Gap of an XYZ ferromagnet at its factorizing field on the Shastry–Sutherland lattice

Spins ½ sit on the Shastry–Sutherland lattice (each site has 4 axial bonds and 1 diagonal bond). H sums a term h over the bonds: P + (3/2)Q on axial bonds and (1/2)P + (1/2)Q on diagonal bonds, where P projects on |↑↑⟩ − 2|↓↓⟩ and Q on the singlet. Bound the least nonzero level Δ in the limit of large tori.

All bounds are rounded outwards (lower ones down, upper ones up). The percentage width comes from the printed bounds.

In Pauli matrices, h = 5/8 − (23/40)XX′ − (7/40)YY′ − (1/8)ZZ′ − (3/20)(Z + Z′) on axial bonds and h = 1/4 − (9/40)XX′ − (1/40)YY′ − (3/40)(Z + Z′) on diagonal bonds. The two uniform products of |↑⟩ ± (√2/2)|↓⟩ have zero energy, and overlap by 1/3 per site.

Upper bounds. Call one ground state's spin 0 and the orthogonal spin 1. Then h on axial bonds gives 01 the energy 23/20 and 11 the energy 1/5, with amplitude −7/20 for 01 ↔ 10 and −√2/5 for 01 ↔ 11; h on diagonal bonds gives 01 the energy 9/20 and 11 the energy 1/10, with amplitude −1/20 for 01 ↔ 10 and −√2/10 for 01 ↔ 11. Waves of a few flips become orthogonal to both ground states on large tori. One flip spread evenly over all sites costs 4 × 4/5 + 1 × 2/5 = 18/5. The normalized uniform waves of one flip, two on axial bonds and two on diagonal bonds have the matrix [[18/5,−4/5,−1/5], [−4/5,159/20,−7/10], [−1/5,−7/10,93/10]], whose lowest level gives Δ ≤ 3.44. Bloch waves of all configurations within 1, 2 moves of one flip (14, 68 per cell, 0.04 s) give 3.44, 3.42, and 94.8% of the best one's weight is on single flips. Allowing up to 4 moves gains nothing in the first 3 digits.

Lower bounds come from H² ≥ γH. In H², products of disjoint bonds are ≥ 0, and adjacent ones obey {h,h′} ≥ −c(h + h′), with c set by the worse parity sector of three spins:
axial then axial, on ↓↑↑, ↑↓↑, ↑↑↓, ↓↓↓: h + h′ = [[19,−15,0,−8], [−15,30,−15,0], [0,−15,19,−8], [−8,0,−8,32]]/20, {h,h′} = [[120,−285,289,−248], [−285,450,−285,240], [289,−285,120,−248], [−248,240,−248,512]]/400, c = 169/380
axial then diagonal, on ↓↑↑, ↑↓↑, ↑↑↓, ↓↓↓: h + h′ = [[17,−15,0,−4], [−15,20,−5,0], [0,−5,9,−8], [−4,0,−8,24]]/20, {h,h′} = [[60,−105,107,−124], [−105,150,−95,100], [107,−95,40,−104], [−124,100,−104,256]]/400, c = 0.2503 ≤ 0.251
Also h ≤ h² ≤ (3/2)h on axial bonds and h² = (1/2)h on diagonal bonds. So the weakest bonds, the axial ones, are left with γ = 1 − 6 × 169/380 − 2 × 0.251 ≈ −2.2, which proves nothing.

Knabe's argument squares the star of bonds at each site, which counts each adjacent pair once and each h² twice. The star of 5 has gap ≥ 0.443. Then the weakest bonds, the axial ones, are left with γ = 0.443 + 0.443 − 3/2 ≈ −0.61, which proves nothing.
The triangles of bonds have gap (79 − √1145)/40 ≥ 1.129. Square each instead, correct the count of h², and pay c for the adjacent pairs left over. Then the weakest bonds, the axial ones, are left with γ = 1 × 1.129 − 5 × 169/380 − 1 × 0.251 ≈ −1.3, which proves nothing.

A semidefinite program instead splits H² − γH, sharing out its nearby products and each P and Q among clusters so that every cluster's operator is ≥ 0:
clusters added | shapes so far | unknown weights | Δ ≥ | seconds
three connected sites | 4 | 12 | fails (≈ −0.49) | 0.02
a site with its neighbours and all their mutual bonds | 5 | 38 | 1.38 | 0.09
loops of 3 and 4 sites | 6 | 42 | 1.85 | 0.1
all connected sets of 4 | 20 | 171 | 1.85 | 0.3
all connected sets of 5 | 72 | 1005 | 2.50 | 3
Without the products of disjoint bonds, the last row would give 1.01.

So 2.50 ≤ Δ ≤ 3.42, a width of 27% of the upper bound.